Moment hierarchy for a compass-type model on the J₁–J₂ body-centred cubic lattice, K = (−1, −1)

Spins 1/2 with Pauli matrices σ = (X, Y, Z) sit on the infinite J₁–J₂ body-centred cubic lattice. Its 3D cell has two sites (A1, A2), and A2(−1,0,0) is A2 shifted by (−1,0,0) cells. Each cell's 14 bonds form two symmetry classes:
class 1, K₁ = −1: x-bonds A1–A2(−1,0,0), A1–A2(0,−1,0), A1–A2(0,0,1), A1–A2(−1,−1,1); y-bonds A1–A2, A1–A2(−1,−1,0), A1–A2(−1,0,1), A1–A2(0,−1,1) (first neighbours, making a connected net)
class 2, K₂ = −1: x-bonds A2–A2(1,0,0), A2–A2(0,1,0), A2–A2(0,0,1); y-bonds A1–A1(1,0,0), A1–A1(0,1,0), A1–A1(0,0,1) (second neighbours, making separate nets)
H = Σ K σᵞᵢσᵞⱼ counts each bond once. Here γ is the bond's own axis. Bound the ground-state energy per site, e.

Bounds and proved ranges are rounded outwards (lower ends down, upper ends up). Gaps and percentages come from the printed numbers.

Let k₁, k₂ be the means of ⟨σᵞσᵞ⟩ over each class. Then e = −4k₁ − 3k₂. A symmetry that permutes the bonds' axes permutes X, Y and Z with them, by a rotation that includes time reversal if the permutation is odd. Squares give a first bound. Products are symmetrized, so that anticommuting strings cancel, and a string outside H is bounded by ±1.
Call A1 site 0 and A2(−1,0,0), A2(0,−1,0), A2(0,0,1), A2(−1,−1,1), A2, A2(−1,−1,0), A2(−1,0,1), A2(0,−1,1), A1(1,0,0), A1(−1,0,0), A1(0,1,0), A1(0,−1,0), A1(0,0,1), A1(0,0,−1) sites 1 to 14, with T₁ = X₀X₁+X₀X₂+X₀X₃+X₀X₄+Y₀Y₅+Y₀Y₆+Y₀Y₇+Y₀Y₈ and T₂ = Y₀Y₉+Y₀Y₁₀+Y₀Y₁₁+Y₀Y₁₂+Y₀Y₁₃+Y₀Y₁₄. For V = −10.8 + T₁ + T₂,
  0 ≤ V² = 116.64 − 21.6 T₁ − 21.6 T₂ + T₁² + 2T₁T₂ + T₂².
On average T₁ = 8k₁, T₂ = 6k₂, T₁² ≤ 32, T₁T₂ ≤ 24 and T₂² ≤ 36, so −172.8 k₁ − 129.6 k₂ ≥ −232.64.
Multiplying by 0.02315 gives e ≥ −5.38562 + R, with the remainder R = 0.00032 k₁ + 0.00024 k₂. Since k₁ ≥ −1 and k₂ ≥ −1, R ≥ −0.00056. So e ≥ −5.3862.

Any state bounds e from above. These repeat a unit along the given cell vectors, perhaps with commuting or disjoint gates on top, so that interval arithmetic can evaluate them on the infinite lattice.
optimized unit | repeated by | e ≤
two unentangled spins | (1,0,0) (0,1,0) (0,0,1) | −4 + 10⁻⁶
two spins with 14 commuting gates exp(−iθSᶻSᶻ), one a bond, in local axes | (1,0,0) (0,1,0) (0,0,1) | −4.0288
one 16-site cluster | (2,0,0) (1,0,−2) (0,2,0) | −4.0130
one 16-site cluster joined by four 4-site gates | (1,2,0) (1,0,2) (1,−1,−1) | −4.0198

The matrix ⟨P†Q⟩ over any list of operators is positive semidefinite in every state. A ground state averaged over symmetries keeps its energy, so entries can be equated under translations and 48 point operations, and many vanish or coincide by spin symmetries and time reversal. Optimizing over the remaining entries, or moments, is a semidefinite program, whose dual certificate is verified in interval arithmetic. The list is centred on A1, with 1 included, and reach is the sum of an operator's sites' distances from the centre, in bonds. For example, with A1, A2(−1,0,0), A2, A1(1,0,0) as sites 0 to 3, the matrix's real part includes
P \ Q | X₀ | X₁ | iZ₀Y₂ | iZ₀Y₃
X₀ | 1 | k₁ | k₁ | k₂
X₁ | k₁ | 1 | 0 | 0
iZ₀Y₂ | k₁ | 0 | 1 | ⟨Y₂Y₃⟩
iZ₀Y₃ | k₂ | 0 | ⟨Y₂Y₃⟩ | 1

rung | operators added (how many) | moments | e ≥ | relative gap to −4.0288 | uncertified k₁, k₂ | seconds
1 | X, Y, Z to reach 1 (45); H's own bond strings to reach 1 (14) | 18 | −4.9498 | 23% | 0.71, 0.71 | <0.1
2 | X, Y, Z to reach 3 (525); H's own bond strings to reach 3 (160) | 300 | −4.9498 | 23% | 0.71, 0.71 | 1
3 | other Pauli strings on bonds to reach 2 (400) | 1050 | −4.0645 | 0.89% | 0.43, 0.78 | 4
4 | H's own bond strings to reach 4 (304) | 1379 | −4.0645 | 0.89% | 0.43, 0.78 | 8

Starting from rung 3's −4.0645, each group of operators is either dropped or extended by one shell:
operators | e ≥ if dropped | next reach (how many) | moments | e ≥ if extended
X, Y, Z | −4.1207 | not run | – | –
H's own bond strings | −4.0652 | 4 (304) | 1379 | −4.0645
other Pauli strings on bonds | −4.9498 | not run | – | –
Dropping other Pauli strings on bonds costs most, 0.8853 or 2480% of that rung's gap.

Rung 3 raises the −5.3862 worked out above to −4.0645, with a separate certificate that isn't printed. So −4.0645 ≤ e ≤ −4.0288, which is 0.0288 to 0.0645 below the unentangled state's −4. Minimizing and maximizing a mean under rung 3 and e ≤ −4.0288 bounds it too.
symmetry-averaged mean | rung 4, uncertified | best trial state | proved range
k₁ | 0.434 | 0.417 | 0.373 to 0.485
k₂ | 0.776 | 0.788 | 0.697 to 0.845

At other values of K₂, rung 3 and a state with commuting gates, its repeating unit and angles chosen afresh for each row, give these bounds, beside the rung's uncertified means:
K₂ | e ≥ | e ≤ | relative gap | k₁ | k₂
−1.75 | −5.9546 | −5.9362 | 0.31% | 0.32 | 0.89
−1.5 | −5.2985 | −5.2755 | 0.44% | 0.36 | 0.86
−1.25 | −4.6659 | −4.6373 | 0.62% | 0.39 | 0.82
−0.75 | −3.5062 | −3.4593 | 1.4% | 0.48 | 0.71
−0.5 | −3.0053 | −2.9386 | 2.3% | 0.52 | 0.63
0 | −2.2286 | −2.1221 | 5.0% | 0.56 | 0.00